The head of the 3 ← 0 band of ⁸⁴Kr³⁷Cl⁺

For the ¹Σ⁺ state of ⁸⁴Kr³⁷Cl⁺, let ρ = r/(2.171 Å) > 0 be the scaled bond length and z = 1 − 1/ρ. At rotational quantum number J, in cm⁻¹,

H_J = 0.1394(−d²/dρ² + J(J + 1)/ρ²) + V, V = 276200z² − 419000z³ − 235000z⁴ − 1357000z⁵ + 20000000z⁶.

The constant B = 0.1394 belongs to the reduced mass 25.661 u. V was fitted to CCSD(T)/def2-TZVPP energies from 1.97 to 2.51 Å (rms error 2 cm⁻¹ about its unrounded minimum) and made to keep a single well outside that range; the rounded numbers define H_J.

Its eigenvalues are E(v, J), v = 0, 1, …. The R branch has lines R(J) = E(3, J + 1) − E(0, J). Find a J at which they stop rising and turn back, and prove it. All claims are about this model, not about experiment.

Bounds, including derived ones, are rounded outwards (lower ones down, upper ones up). Widths come from the rounded bounds, not all of which are printed.

An uncertified grid solution has rotational constants B₀ = 0.139024 and B₃ = 0.136730. With m = J + 1 the lines are then near 1155.68 + 0.275754m − 0.002294m², highest at J ≈ 59.1. The centrifugal term −4Dm³, with D = 0.1394²/276200 = 7.04×10⁻⁸, moves this to 58.45, and the grid's own lines peak at J = 58. A proof needs opposite signs for

R(58) − R(57) = E(3, 59) − E(3, 58) − E(0, 58) + E(0, 57),
R(59) − R(58) = E(3, 60) − E(3, 59) − E(0, 59) + E(0, 58).

Upper bounds alone decide neither. Sharp lower bounds up to v = 3 need a rough one on v = 4. Sturm's theorem gives V ≥ 208600(z − 0.0022)² − 5 on z < 1. This Kratzer potential has the exact levels 208600·0.9978²·(1 − g/n²) − 5, with g = 208600/0.1394 = 1496413.20 and n = v + ½ + √(g + (J + ½)²). Hence E(4, 57) ≥ 1967.4 (n = 1229.130332), E(4, 58) ≥ 1983.2 (n = 1229.177692), E(4, 59) ≥ 1999.4 (n = 1229.225867) and E(4, 60) ≥ 2015.7 (n = 1229.274857).

At J = 59, the 4 functions ρ^(1386.1 + k) exp(−1375ρ), k = 0, 1, 2, 3, have Ritz values θ = 687.0085, 1073.3012, 1456.0686, 1835.4223, rounded up. The residuals (H − θᵢ)φᵢ of the Ritz vectors have the Gram matrix

G ≈ [6.01277, −34.4404, 2.95951, 3.60634; −34.4404, 201.388, −57.5879, 19.6789; 2.95951, −57.5879, 511.369, −139.558; 3.60634, 19.6789, −139.558, 1002.28].

The distances to 1999.4 are d = 1312.39, 926.099, 543.331, 163.978. Lehmann's lower bounds are the eigenvalues of the matrix form of Temple's formula,

θᵢδᵢⱼ − Gᵢⱼ/√(dᵢdⱼ) ≈ [687.0038, 0.0312, −0.0035, −0.0078; 0.0312, 1073.0837, 0.0812, −0.0505; −0.0035, 0.0812, 1455.1273, 0.4676; −0.0078, −0.0505, 0.4676, 1829.3100],

namely E(0, 59) ≥ 687.0038, E(1, 59) ≥ 1073.0836, E(2, 59) ≥ 1455.1267 and E(3, 59) ≥ 1829.3105.

The table's first two rows take their upper bounds from ρ^1386.1 to ρ^1389.1, times exp(−1375ρ), and each later row adds one power at either end. Widths of enclosures are relative to 2B = 0.2788, the spacing of lines near the band's origin. Bounds that are not printed are kept to 7 decimals. Lehmann's times leave out optimizing the Kratzer potential and the exponents.

lower bounds | width of E(0, 59) | width of E(3, 59) | R(58) − R(57) | R(59) − R(58) | time
Kratzer | 11700% | 61400% | [−204, 204] | [−204, 204] | 200 ms
Lehmann, 4 functions | 1.7% | 2190% | [−7, 7] | [−7, 7] | 20 ms
Lehmann, 6 functions | 0.0071% | 2140% | [−6, 6] | [−6, 6] | 20 ms
Lehmann, 8 functions | 3.6×10⁻⁵% | 5.3% | [−0.012, 0.019] | [−0.017, 0.014] | 30 ms
Lehmann, 10 functions | 3.6×10⁻⁵% | 0.10% | [0.00325, 0.00379] | [−0.00151, −0.00092] | 40 ms
Lehmann, 12 functions | 3.6×10⁻⁵% | 0.0065% | [0.003510, 0.003547] | [−0.001227, −0.001189] | 50 ms
Lehmann, 14 functions | 3.6×10⁻⁵% | 7.2×10⁻⁵% | [0.0035282, 0.0035288] | [−0.0012080, −0.0012074] | 60 ms

Both signs are first decided with 10 functions. The last row gives

J | E(0, J) | E(3, J + 1) | R(J)
57 | [654.5861757, 654.5861758] | [1818.4758510, 1818.4758512] | [1163.8896752, 1163.8896755]
58 | [670.6577891, 670.6577892] | [1834.5509929, 1834.5509931] | [1163.8932037, 1163.8932040]
59 | [687.0045446, 687.0045447] | [1850.8965407, 1850.8965409] | [1163.8919960, 1163.8919963]

So the R branch of ⁸⁴Kr³⁷Cl⁺ turns back at J = 58, about 8.21 cm⁻¹ above the band's origin. The rigid estimate 59.1 is 1 line too late, and the corrected one, 58.45, names the right line.

Gaps and ratios use the printed bounds unless stated. Intermediate decimals and uncertified values are each rounded from full precision.